Bottom of the lowest band, from local energies, in a hexagonal lattice with space group P6₃mc

A particle in the infinite continuum has H = −∇² + V, where

V = 0.6 C₁ − 0.6 C₂
C₁ = [sin x − sin y − sin(x − y)] sin z
C₂ = sin 2z

The coordinates are the phases bᵢ·r of the cell's reciprocal basis, so ∇² = ∂x² + ∂x∂y + ∂y² + 1.5∂z², with energies in units of ħ²b₁²/2m. Reciprocal vectors G = (h, j, l) have integer entries, and |G|² = h² + hj + j² + 1.5l². Bound the least energy E₀, which is measured from V's mean.

Bounds are rounded outwards (lower ones down, upper ones up). Percentages come from the printed numbers.

Term by term V ≥ −(0.6×3 + 0.6×1) = −2.4, and subdividing the cell proves V ≥ v = −1.88. To improve on E₀ ≥ −1.88, write H = (∇ + ∇S)†·(∇ + ∇S) + ε, with S real and periodic. Here ε = V + ∇²S − |∇S|² is the local energy of exp(−S). The first term is nonnegative and annihilates exp(−S), so min ε ≤ E₀ ≤ max ε (Barta).

Build S from C₁ and C₂. Each symmetrized wave C below has −∇²C = tC, so its coefficient in ∇Cᵢ·∇Cⱼ is that in CᵢCⱼ times (tᵢ + tⱼ − t)/2.

wave | t | size at most
C₁ | 2.5 | 3
C₂ | 6 | 1
C₃ = cos x + cos y + cos(x − y) | 1 | 3
C₄ = [sin x − sin y − sin(x − y)] cos z | 2.5 | 3
C₅ = cos(2x − y) + cos(x − 2y) + cos(x + y) | 3 | 3
C₆ = cos 2x + cos 2y + cos(2x − 2y) | 4 | 3
C₇ = cos 2z | 6 | 1
C₈ = [cos x + cos y + cos(x − y)] cos 2z | 7 | 3
C₉ = [cos(2x − y) + cos(x − 2y) + cos(x + y)] cos 2z | 9 | 3
C₁₀ = [cos 2x + cos 2y + cos(2x − 2y)] cos 2z | 10 | 3
C₁₁ = [sin x − sin y − sin(x − y)] cos 3z | 14.5 | 3
C₁₂ = cos 4z | 24 | 1

C₁² = 3/4 − (1/2) C₃ + (1/2) C₅ − (1/4) C₆ − (3/4) C₇ + (1/2) C₈ − (1/2) C₉ + (1/4) C₁₀, so |∇C₁|² = 15/8 − C₃ + (1/2) C₅ − (1/8) C₆ + (3/8) C₇ − (1/2) C₈ + C₉ − (5/8) C₁₀
C₁C₂ = (1/2) C₄ − (1/2) C₁₁, so ∇C₁·∇C₂ = (3/2) C₄ + (3/2) C₁₁
C₂² = 1/2 − (1/2) C₁₂, so |∇C₂|² = 3 + 3 C₁₂

For S = s₁C₁ + s₂C₂, ε has mean −1.875 s₁² − 3 s₂², and its terms include C₁ times 0.6 − 2.5 s₁ and C₂ times −0.6 − 6 s₂.

The coefficients 0.24 and −0.1 would make ∇²S cancel V. Tuned for a term-by-term estimate, S = 0.21 C₁ − 0.1 C₂ gives
ε = −0.1126875 + 0.075 C₁ + 0.0441 C₃ + 0.063 C₄ − 0.02205 C₅ + 0.0055125 C₆ − 0.0165375 C₇ + 0.02205 C₈ − 0.0441 C₉ + 0.0275625 C₁₀ + 0.063 C₁₁ − 0.03 C₁₂.
The waves add up to at most 1.1457 in size, so E₀ ≥ −1.259.

Tuned for the true minimum, S = 0.16 C₁ − 0.092 C₂ gives
ε = −0.073392 + 0.2 C₁ − 0.048 C₂ + 0.0256 C₃ + 0.04416 C₄ − 0.0128 C₅ + 0.0032 C₆ − 0.0096 C₇ + 0.0128 C₈ − 0.0256 C₉ + 0.016 C₁₀ + 0.04416 C₁₁ − 0.025392 C₁₂.
Subdivision proves −0.634 ≤ ε ≤ 0.53 everywhere.

Since min ε is concave in S, it can be maximized numerically, and then proved by subdivision. The listed waves join S in order of their terms' sizes in the last ε above. The shortfall is measured from the upper end of −0.1475 ≤ E₀ ≤ −0.1474, which Ritz's method and a Schur complement give in 597 fully symmetric functions (the ground state is positive, so it has that symmetry).

waves in S | rounded coefficients of C₁, C₂ | E₀ ≥ | relative shortfall | time
C₁ and C₂ | 0.15, −0.092 | −0.624 | 323% | 54 ms
+ C₄, C₁₁ | 0.18, −0.069 | −0.441 | 199% | 0.1 s
+ C₃, C₉, C₁₀ | 0.22, −0.086 | −0.279 | 89% | 0.5 s
+ C₅, C₆, C₇, C₈, C₁₂ | 0.22, −0.095 | −0.212 | 44% | 0.8 s
+ 12 more from the previous row's ε | 0.23, −0.097 | −0.183 | 24% | 1.0 s

Add one wave to C₁ and C₂ and optimize again, for six of the ten others. C₃ with a rounded coefficient of 0.13 gives E₀ ≥ −0.439 (removing 39% of the shortfall), C₄ with 0.037 gives −0.445 (38%), C₅ with −0.032 gives −0.410 (45%), C₉ with −0.012 gives −0.475 (31%), C₁₀ with 0.011 gives −0.536 (18%) and C₁₁ with 0.0055 gives −0.508 (24%).

Second-order perturbation theory gives −0.6²×(3/4)/2.5 − 0.6²×(1/2)/6 ≈ −0.1380, which is provably too high, by about 6.4% of |E₀|.